Bounds on the magnetization of the Kondo lattice model on a chain with four-rings and three sites per cell at n = 5/9

Spin-½ electrons move on an infinite one-dimensional lattice with sites A, B and C in each cell. Each site i also has a localized spin ½, labelled i′. Each cell's bonds, with the far end's cell offset in brackets, are of three types:
  α: A–B, A–B(1)
  β: A–C
  γ: A–C(1), C–A(1)
Coordination numbers are 5 for A, 2 for B, and 3 for C.

  H = −Σ_bonds t T_ij + Σ_sites J_K S_i·S_i′,

with T_ij = Σ_σ (c†_iσ c_jσ + h.c.), n_i = n_i↑ + n_i↓ and S_i the spin at i. Here t = 1 and J_K = 1.5. There are n = 5/9 electrons per site, or 5/3 per cell. Let m be twice the total Sᶻ per site, and e(m) the lowest energy per site at that m. How large can m be in a ground state, with and without a field term −b m?

Bounds are rounded outwards (lower ones down, upper ones up), the lines' intercepts down and trial values Φ up. Percentages come from the printed numbers, and the percentage of saturation is rounded up.

Lower bounds come from Anderson's argument. In a symmetry-averaged state equivalent terms have equal means, so one cell of H − μ Σ n_i − 2bSᶻ has the same mean as any cluster operator h with the same total coefficient for each type of term. That mean is at least the lowest level of h over all particle numbers, or the sum of these if several clusters share h. The coefficients are optimized on the sites A0 B0 C0 (I) and A0 B1 C1 (II), and then on A0 C0 A1 B1 C1, in 3 s a point. Sites are named by position, so B1 is site B of cell 1. Upper bounds are from matrix-product states of bond dimension up to 56. The gap between the two is given relative to the energy 0.744 that the lowest trial state gains over uncorrelated sites, filled at random so as to minimize just the on-site terms. These have energy −0.625.

At m = 4/9, with sites numbered from 1 as listed, the coefficients on three sites, at μ = −2.99 and b = 0.05, round to
  h on I = −0.67 T_12 − T_13 + 0.5 S_1·S_1′ + 0.5 S_2·S_2′ + 0.5 S_3·S_3′ + n_1 + n_2 + n_3 − 0.02 Sᶻ_1 − 0.02 Sᶻ_1′ − 0.02 Sᶻ_2 − 0.02 Sᶻ_2′ − 0.02 Sᶻ_3 − 0.02 Sᶻ_3′.
  h on II = −1.33 T_12 − 2 T_13 + S_1·S_1′ + S_2·S_2′ + S_3·S_3′ + 1.99 n_1 + 1.99 n_2 + 1.99 n_3 − 0.08 Sᶻ_1 − 0.08 Sᶻ_1′ − 0.08 Sᶻ_2 − 0.08 Sᶻ_2′ − 0.08 Sᶻ_3 − 0.08 Sᶻ_3′.
With 0, 1, 2, … electrons the lowest levels are about −0.03, −0.475, −0.481, 0.24, 1.52, 3.53, 5.97 on I; −0.12, −0.994, −0.990, 0.46, 2.99, 6.97, 11.82 on II. The proved minima give e ≥ [−0.4807 − 0.9944 − 2.99 × 5/3 + 0.05 × 4/3]/3 ≥ −2.131. A separate certificate, not shown, has less rounded coefficients, and its own minima over all particle numbers give −2.130.

At m = 4/3, the coefficients on three sites, at μ = −1.83 and b = 2.21, round to
  h on I = −0.67 T_12 − T_13 + 0.57 S_1·S_1′ + 0.49 S_2·S_2′ + 0.5 S_3·S_3′ + 0.61 n_1 + 0.61 n_2 + 0.61 n_3 − 1.51 Sᶻ_1 − 1.83 Sᶻ_1′ − 1.47 Sᶻ_2 − 1.44 Sᶻ_2′ − 1.47 Sᶻ_3 − 1.47 Sᶻ_3′.
  h on II = −1.33 T_12 − 2 T_13 + 0.93 S_1·S_1′ + 1.01 S_2·S_2′ + S_3·S_3′ + 1.22 n_1 + 1.22 n_2 + 1.22 n_3 − 2.91 Sᶻ_1 − 2.59 Sᶻ_1′ − 2.95 Sᶻ_2 − 2.98 Sᶻ_2′ − 2.95 Sᶻ_3 − 2.95 Sᶻ_3′.
The levels are about −2.37, −3.575, −3.579, −3.570, −2.36, −1.14, 1.29 on I; −4.26, −6.665, −6.668, −6.647, −4.23, −1.79, 3.06 on II. The proved minima give e ≥ [−3.5793 − 6.6685 − 1.83 × 5/3 + 2.21 × 4]/3 ≥ −1.486. A separate certificate with less rounded coefficients gives −1.485.

The table's other lower bounds, including all those on 5 sites, come from separate certificates that are not shown. Unless stated otherwise, what follows uses the better lower bound in each row. Full polarization is m = 14/9. Each certificate holds at every m, as a line of slope b below e(m).
m | lower bound, 3 sites | lower bound, 5 sites | upper bound | gap | the better bound's line
0 | −2.130 | −1.701 | −1.367 | 45% | −1.701
4/9 | −2.130 | −1.694 | −1.369 | 44% | −1.722 + 0.061m
2/3 | −2.116 | −1.681 | −1.354 | 44% | −1.722 + 0.061m
8/9 | −2.101 | −1.638 | −1.319 | 43% | −2.133 + 0.556m
10/9 | −1.976 | −1.514 | −1.201 | 42% | −2.132 + 0.556m
4/3 | −1.485 | −1.137 | −0.907 | 31% | −4.085 + 2.211m
14/9 | −0.994 | −0.646 | −0.454 | 26% | –
At full polarization any large enough b will do, so no line is listed.

Without a field, no line may lie above a trial energy at the ground state's m. Here the state with m = 4/9 reaches −1.369, so m ≤ (−1.369 + 4.085)/2.211 ≤ 1.23. That is 80% of saturation at most. By convexity and spin reversal e(0) is the minimum, so full polarization costs at least −0.646 + 1.369 = 0.723 and at most −0.454 + 1.701 = 1.247 per site. To beat the state with m = 10/9, saturation needs b ≥ (−0.646 + 1.201)/(4/9) ≥ 1.248.

In a field, m minimizes e − bm. A line a + sm and a trial value Φ of e − bm then require a + (s − b)m ≤ Φ.
  At b = 0.4 the state with m = 8/9 reaches −1.674, so m ≤ (−1.674 + 4.085)/(2.211 − 0.4) ≤ 1.34.
  At b = 0.9 the state with m = 10/9 reaches −2.201, so m ≥ (−2.201 + 1.722)/(0.061 − 0.9) ≥ 0.57 and m ≤ (−2.201 + 4.085)/(2.211 − 0.9) ≤ 1.44.
  At b = 1.3 the state with m = 10/9 reaches −2.645, so m ≥ (−2.645 + 1.722)/(0.061 − 1.3) ≥ 0.74.
  At b = 1.8 the state with m = 4/3 reaches −3.307, so m ≥ (−3.307 + 2.132)/(0.556 − 1.8) ≥ 0.94.

Convexity also brackets the field that holds a given m between chords (lower limits under 0.01 are left out):
  m = 4/9: b ≤ (−1.201 + 1.694)/(2/3) ≤ 0.74
  m = 2/3: b ≤ (−1.201 + 1.681)/(4/9) ≤ 1.08
  m = 8/9: b ≤ (−0.907 + 1.638)/(4/9) ≤ 1.65
  m = 10/9: b ≤ (−0.454 + 1.514)/(4/9) ≤ 2.39
  m = 4/3: b ≥ (−1.137 + 1.319)/(4/9) ≥ 0.40 and b ≤ (−0.454 + 1.137)/(2/9) ≤ 3.08